When do the charges 1 and −4 bind the state (0,0,0)?

An electron in ℝ³ has H = −½Δ − 1/r_A + 4/r_B in atomic units, with A and B fixed R apart. In ξ = (r_A+r_B)/R and η = (r_B−r_A)/R, that state has axial angular momentum m = 0, no node in ξ and no node in η. We enclose the critical distance R* beyond which its energy E is negative.

Bounds are rounded outwards (lower ones down, upper ones up). Gaps and percentages come from the printed bounds, and the last table's shares are rounded down.

Far apart it is A's n = 1 parabolic state with n₁ = 0 and n₂ = 0, and E ≈ −1/2 + 4/R, whose first two terms cancel at R = 8. By scaling, a level once bound stays so as R grows. At zero energy, 2r_Ar_B·H splits into X = −∂(ξ²−1)∂ + 3Rξ and Y = −∂(1−η²)∂ − 5Rη. The state is bound exactly when X's lowest eigenvalue α and Y's lowest β have α + β < 0.
Put κ² = 6R and x = κ(ξ−1). Expand in Laguerre functions, f = e^(−x/2) Σ cₖLₖ(x). X is the diagonal κ(2k+1) + κ²/2 + ¼, plus D†D with D = x d/dx + ½. D†D is a sum of squares, Σ ¼[k·cₖ₋₁ − (k+1)cₖ₊₁]². On series Σ (2l+1)uₗPₗ(η) of Legendre polynomials, Y has the form Σ [(2l+1)(l²+l−5R)uₗ² + 5R(l+1)(uₗ−uₗ₊₁)²]. Dropping squares lowers every eigenvalue, setting coefficients to zero raises it, and the negative pivots of Gaussian elimination count a form's negative eigenvalues. Forms are shown rounded, but their pivots come from the exact ones.

Take κ = 6.8, so R = 578/75, and drop the squares that reach k ≥ 3 or l ≥ 8. X − 30.3 leaves a tail ≥ 40.6 and
−0.13c₀² + 13.47c₁² + 27.07c₂² + 0.25c₁² + 0.25(c₀ − 2c₂)²,
with the pivots 0.120 (c₀), 13.7 (c₁), 26.0 (c₂), so α ≥ 30.3. Y + 30.3 leaves a tail ≥ 63.7 and this matrix:
l | diagonal | to l+1 | pivot
0 | 30.3 | −38.53 | 30.3
1 | 96.9 | −77.07 | 47.9
2 | 181.5 | −115.6 | 57.5
3 | 296.1 | −154.1 | 63.7
4 | 452.7 | −192.7 | 79.6
5 | 663.3 | −231.2 | 197
6 | 939.9 | −269.7 | 669
7 | 986.2 | – | 877
With no negative pivot, β ≥ −30.3, so R* ≥ 578/75.

Take κ = 7, so R = 49/6, and zero the coefficients with k ≥ 3 or l ≥ 8. X − 32.1 leaves the form
−0.35c₀² + 13.65c₁² + 27.65c₂² + 0.25c₁² + 0.25(c₀ − 2c₂)² + 0.25(2c₁)² + 0.25(3c₂)²,
with the pivots −0.100 (c₀), 14.9 (c₁), 33.4 (c₂), so α < 32.1. Y + 32.1 leaves this matrix:
l | diagonal | to l+1 | pivot
0 | 32.1 | −40.83 | 32.1
1 | 102.3 | −81.67 | 50.4
2 | 190.5 | −122.5 | 58.1
3 | 308.7 | −163.3 | 50.2
4 | 468.9 | −204.2 | −62.2
5 | 683.1 | −245 | 1353
6 | 963.3 | −285.8 | 919
7 | 1322 | – | 1233
With one negative pivot, β < −32.1, so R* < 49/6.

With R tuned, longer cuts close in on R*:
Laguerre terms | Legendre terms | R* ≥ | R* < | gap/R* | time
2 | 2 | 2.96 | none | – | 3 ms
2 | 4 | 6.18 | 8.65 | 31% | 4 ms
2 | 6 | 7.56 | 7.88 | 4.1% | 4 ms
3 | 8 | 7.85613 | 7.85708 | 0.012% | 5 ms
4 | 10 | 7.85637 | 7.85704 | 0.0085% | 6 ms
6 | 10 | 7.8569927 | 7.8569971 | 5.6×10⁻⁵% | 7 ms
The estimate 8 was 1.8% too large.

Past 7.86, separation at E < 0 encloses the energy:
R | E | share of −1/2, at least | large-R series
8.6 | [−0.0413, −0.0412] | 8.2% | −0.0349
10 | [−0.104, −0.103] | 20% | −0.100
13 | [−0.194, −0.193] | 38% | −0.192
16 | [−0.251, −0.250] | 50% | −0.250
24 | [−0.334, −0.333] | 66% | −0.333
39 | [−0.398, −0.397] | 79% | −0.397